Ising model on the square-octagon lattice: how to share the energy among clusters

The infinite square-octagon lattice consists of the integer points (x, y) with exactly one coordinate divisible by 3, with metric R² = x² + y². Each site has a spin σ = ±1, and H = Σ J σᵢσⱼ − Σ h σᵢ, counting each pair once, with couplings labelled by symmetry class.

class | R² | example | pairs per site
1 | 1 | (1,0) to (2,0) | 1/2
2 | 2 | (1,0) to (0,1) | 1
4 | 5 | (2,0) to (0,1) | 2

Bound the ground-state energy per site, E₀, for (J₁, J₂, J₄, h) = (3, 1, 1, 5), (3, 2, 1, 5) and (3, 1, 1, 4).

With spatial averages M = ⟨σ⟩ and C = ⟨σᵢσⱼ⟩, the energy per site is E = (1/2)J₁C₁ + J₂C₂ + 2J₄C₄ − hM. If a cluster's energy ε averages to E over its symmetry images, then E₀ ≥ min ε. Equal shares divide each coefficient by the number of such terms in the cluster. Optimized shares, from a linear program, move weight between terms that are congruent under the lattice's symmetries. Consistent marginals also allow differences of congruent products that are not in H, which average to zero too. Every bound is checked exactly on all states. The clusters need not be nested, and a site's letter also stands for its value.

sites | cluster | terms in M, C₁, C₂, C₄ | states up to symmetry
4 | a (0,−1), b (1,0), c (2,0), d (0,1) | 4, 1, 2, 2 | 12
6 | a (0,−1), b (−2,0), c (−1,0), d (1,0), e (2,0), f (0,1) | 6, 2, 4, 4 | 30
8 | a (1,0), b (2,0), c (0,1), d (3,1), e (0,2), f (3,2), g (1,3), k (2,3) | 8, 4, 4, 8 | 43
10 | a (0,−1), b (3,−1), c (−2,0), d (−1,0), e (1,0), f (2,0), g (4,0), k (5,0), l (0,1), m (3,1) | 10, 3, 8, 8 | 336
12 | a (0,−2), b (3,−2), c (0,−1), d (3,−1), e (−1,0), f (1,0), g (2,0), k (4,0), l (0,1), m (3,1), o (0,2), p (3,2) | 12, 5, 8, 12 | 1120

The 4-site cluster can be checked by hand. The table below lists its states up to symmetry, with their sums of the terms in M, C₁, C₂, C₄, and their energies.
For (3, 1, 1, 5), equal shares for (M, C₁, C₂, C₄) are (−5/4, 3/2, 1/2, 1), which gives ε₁ ≥ −5. Adding (5/12)(a + d) − (11/12)c + (1/12)b, which averages to 0, gives ε₁′ ≥ −19/6.
For (3, 2, 1, 5), equal shares are (−5/4, 3/2, 1, 1), which gives ε₂ ≥ −4. Adding (1/4)(a + d) − (1/4)c − (1/4)b, which averages to 0, gives ε₂′ ≥ −7/2.
For (3, 1, 1, 4), equal shares are (−1, 3/2, 1/2, 1), which gives ε₃ ≥ −9/2. Adding (1/3)(a + d) − (5/6)c + (1/6)b, which averages to 0, gives ε₃′ ≥ −17/6.

abcd | sums of its terms | 4ε₁ | 6ε₁′ | 4ε₂ | 2ε₂′ | 2ε₃ | 6ε₃′
++++ | 4, 1, 2, 2 | −2 | −3 | 2 | 1 | 1 | 3
+++− | 2, 1, 0, 0 | −4 | −11 | −4 | −3 | −1 | −7
++−+ | 2, −1, 2, −2 | −20 | −19 | −16 | −7 | −9 | −17
++−− | 0, −1, 0, 0 | −6 | −3 | −6 | −3 | −3 | −3
+−++ | 2, −1, −2, 2 | −12 | −19 | −16 | −7 | −5 | −17
+−+− | 0, −1, 0, 0 | −6 | −15 | −6 | −3 | −3 | −15
+−−+ | 0, 1, −2, −2 | −6 | 1 | −10 | −3 | −3 | −1
+−−− | −2, 1, 0, 0 | 16 | 29 | 16 | 9 | 7 | 25
−++− | 0, 1, −2, −2 | −6 | −19 | −10 | −7 | −3 | −17
−+−− | −2, −1, −2, 2 | 8 | 13 | 4 | 1 | 3 | 11
−−+− | −2, −1, 2, −2 | 0 | −11 | 4 | 1 | −1 | −13
−−−− | −4, 1, 2, 2 | 38 | 57 | 42 | 21 | 17 | 51

For (3, 1, 1, 5), take σ = −1 only where x ≡ 1 mod 3 (4-site cell). Its moments (M, C₁, C₂, C₄) are (1/2, 0, 0, 0), so E₀ ≤ −5/2. The table gives a lowest state of each cluster under equal shares, and its lower bounds. Gaps, in brackets, are relative to the ordering energy (a uniformly random configuration’s energy minus this one’s), 5/2. An entry “same” repeats the bound to its left.

sites | lowest state | equal | optimized | marginals
4 | ++−+ | −5 (100%) | −19/6 (27%) | same
6 | +−++−+ | −25/6 (67%) | −19/6 (27%) | same
8 | ++++−−++ | −5/2 | same | same
10 | ++−++−+−++ | −4 (60%) | −19/6 (27%) | same
12 | +−++−−+++++− | −33/10 (32%) | −19/6 (27%) | −5/2

So E₀ = −5/2. On 4 sites equal shares pick ++−+, which, averaged over the cluster's symmetries, gives ⟨c⟩ = −1 but ⟨a⟩ = 1, although these are congruent. On 12 sites optimized shares still allow ++−−++++−−++ (1/3) and +−++−−+++++− (2/3), which give ⟨acd⟩ = 1/3 but ⟨abc⟩ = −1.

For (3, 2, 1, 5), take σ = −1 only where 2x + 3y ≡ 0, 4 mod 6 (8-site cell). Its moments are (1/4, −1/2, −1/2, 0), so E₀ ≤ −3. Gaps, in brackets, are relative to the ordering energy, 3.

sites | lowest state | equal | optimized | marginals
4 | ++−+ | −4 (33%) | −7/2 (17%) | same
6 | −++++− | −25/6 (39%) | −7/2 (17%) | same
8 | ++−−+++− | −3 | same | same
10 | +++−+−+−++ | −7/2 (17%) | same | same
12 | ++++−−−−++++ | −25/6 (39%) | −7/2 (17%) | −3

So E₀ = −3.

For (3, 1, 1, 4), take σ = −1 only where x + y ≡ 0 mod 2 (8-site cell). Its moments are (0, −1, 1, −1), so E₀ ≤ −5/2. Gaps, in brackets, are relative to the ordering energy, 5/2.

sites | lowest state | equal | optimized | marginals
4 | ++−+ | −9/2 (80%) | −17/6 (13%) | same
6 | +−++−+ | −23/6 (53%) | −17/6 (13%) | same
8 | +−+−−+−+ | −5/2 | same | same
10 | ++−++−+−++ | −18/5 (44%) | −17/6 (13%) | same
12 | +−−++−++−++− | −3 (20%) | −17/6 (13%) | −5/2

So E₀ = −5/2.

The linear programs for the two largest clusters took 0.1 s on 10 sites and 0.4 s on 12 sites.